Effective mass along ∇x from the ground state's density, in a monoclinic lattice with space group P2/c

In the infinite continuum, H = −∇² + (∇²√ρ)/√ρ has ground state √ρ, where

ρ = 1 + 0.15 C₁ − 0.5 C₂ + 0.35 C₃
C₁ = cos x
C₂ = cos y
C₃ = sin(x − z) sin y

The coordinates are the phases of the reciprocal basis vectors, in which ∇² = ∂x² + 0.5∂x∂z + 1.25∂y² + 1.5∂z². For small k along ∇x the lowest band is φ|k|². Bound φ = m/m*, which is also a mean-field condensate's superfluid fraction at this density.

Bounds are rounded outwards (lower ones down, upper ones up). Percentages come from the printed numbers.

For periodic u, the state √ρ exp(iκ(x + u)) has energy κ²J, where J = ⟨ρ|∇(x + u)|²⟩ is a mean over the cell. The best u is exact to order κ², so φ = min J. Subdividing the cell proves 0.23 ≤ ρ ≤ 1.77, so φ ≥ 0.23. By Cauchy–Schwarz, any conserved current also gives a lower bound. A uniform one gives φ ≥ 1/⟨1/ρ⟩ ≥ 0.80. At fixed x, ρ averages to 1 + 0.15 cos x, so the best u(x) gives the harmonic mean of that, φ ≤ 0.989.

Any u has a residual r = ∇·ρ∇(x + u), and correcting it would lower J by exactly ⟨r (−∇·ρ∇)⁻¹ r⟩. Replacing ρ there by its extremes puts the minimum between J − R/0.23 and J − R/1.77, where R = ⟨r (−∇²)⁻¹ r⟩. These nine waves are needed, with −∇²f = tf:

wave | t | mean square
f₁ = sin x | 1 | 1/2
f₂ = cos(x − z) sin y | 3.25 | 1/4
f₃ = sin x cos y | 2.25 | 1/4
f₄ = sin y cos z | 2.75 | 1/4
f₅ = sin 2x | 4 | 1/2
f₆ = cos(2x − z) sin y | 5.75 | 1/4
f₇ = cos(x − z) sin 2y | 7 | 1/4
f₈ = sin(2x − 2z) | 8 | 1/2
f₉ = sin(2x − 2z) cos 2y | 13 | 1/4

∇x·∇C₁ = −f₁, ∇x·∇C₂ = 0 and ∇x·∇C₃ = 0.75 f₂. So u = 0 has r = −0.15 f₁ + 0.2625 f₂ and R = 0.15²×(1/2)/1 + 0.2625²×(1/4)/3.25 ≈ 0.01655, giving 0.928 ≤ φ ≤ 0.991. Next vary u in f₁ and f₂.

−∇·(C₁∇f₁) = f₅
−∇·(C₂∇f₁) = f₃
−∇·(C₃∇f₁) = (1/8) f₄ − (7/8) f₆
−∇·(C₁∇f₂) = (5/4) f₄ + 2 f₆
−∇·(C₂∇f₂) = (9/4) f₇
−∇·(C₃∇f₂) = f₈ − (13/8) f₉

With coefficients c₁ and c₂, J = 1 + 0.15 c₁ − 0.13125 c₂ + 0.5 c₁² + 0.8125 c₂². Near its minimum, u = −0.15 f₁ + 0.08 f₂ has J ≈ 0.98345 and
r = 0.0025 f₂ − 0.075 f₃ − 0.0084375 f₄ + 0.0225 f₅ − 0.0699375 f₆ + 0.09 f₇ − 0.028 f₈ + 0.0455 f₉.
Then R ≈ 0.001286 (its largest parts being 49% from f₃, 22% from f₇ and 17% from f₆), so 0.9778 ≤ φ ≤ 0.9828. The best u has the symmetry of ∇x·∇ρ, and all such waves up to a cutoff give:

symmetrized waves in u | J ≤ | φ ≥ | φ ≤ | width/(1 − φ) | time
4 with t ≤ 3.25 | 0.9828 | 0.9795 | 0.9824 | 16% | 0.9 ms
11 with t ≤ 6 | 0.9825 | 0.9804 | 0.9822 | 9.9% | 0.8 ms
26 with t ≤ 10.25 | 0.98195 | 0.98158 | 0.98191 | 1.8% | 0.8 ms
60 with t ≤ 18 | 0.981864 | 0.981779 | 0.981853 | 0.41% | 10 ms
133 with t ≤ 31 | 0.9818391 | 0.9818326 | 0.9818383 | 0.031% | 3 ms
293 with t ≤ 52 | 0.98183714 | 0.98183675 | 0.98183709 | 0.0019% | 22 ms

So 1.01849890 ≤ m*/m ≤ 1.01849926. Second order in ρ − 1 gives 1 − 0.01655, which is provably too high, by about 8.9% of 1 − φ. Along ∇y, φ lies in [0.8478, 0.8479], so that direction is heavier. Along ∇z, φ lies in [0.9887, 0.9888], so that direction is lighter.

Changing the modulation gives:

ρ | second order | certified φ
1 + 0.075 C₁ − 0.25 C₂ + 0.175 C₃ | 0.9959 | [0.9957, 0.9958]
1 − 0.5 C₂ + 0.35 C₃ | 0.9947 | [0.9942, 0.9943]
1 + 0.15 C₁ + 0.35 C₃ | 0.9834 | [0.9830, 0.9831]
1 + 0.15 C₁ − 0.5 C₂ | 0.9888 | [0.9879, 0.9880]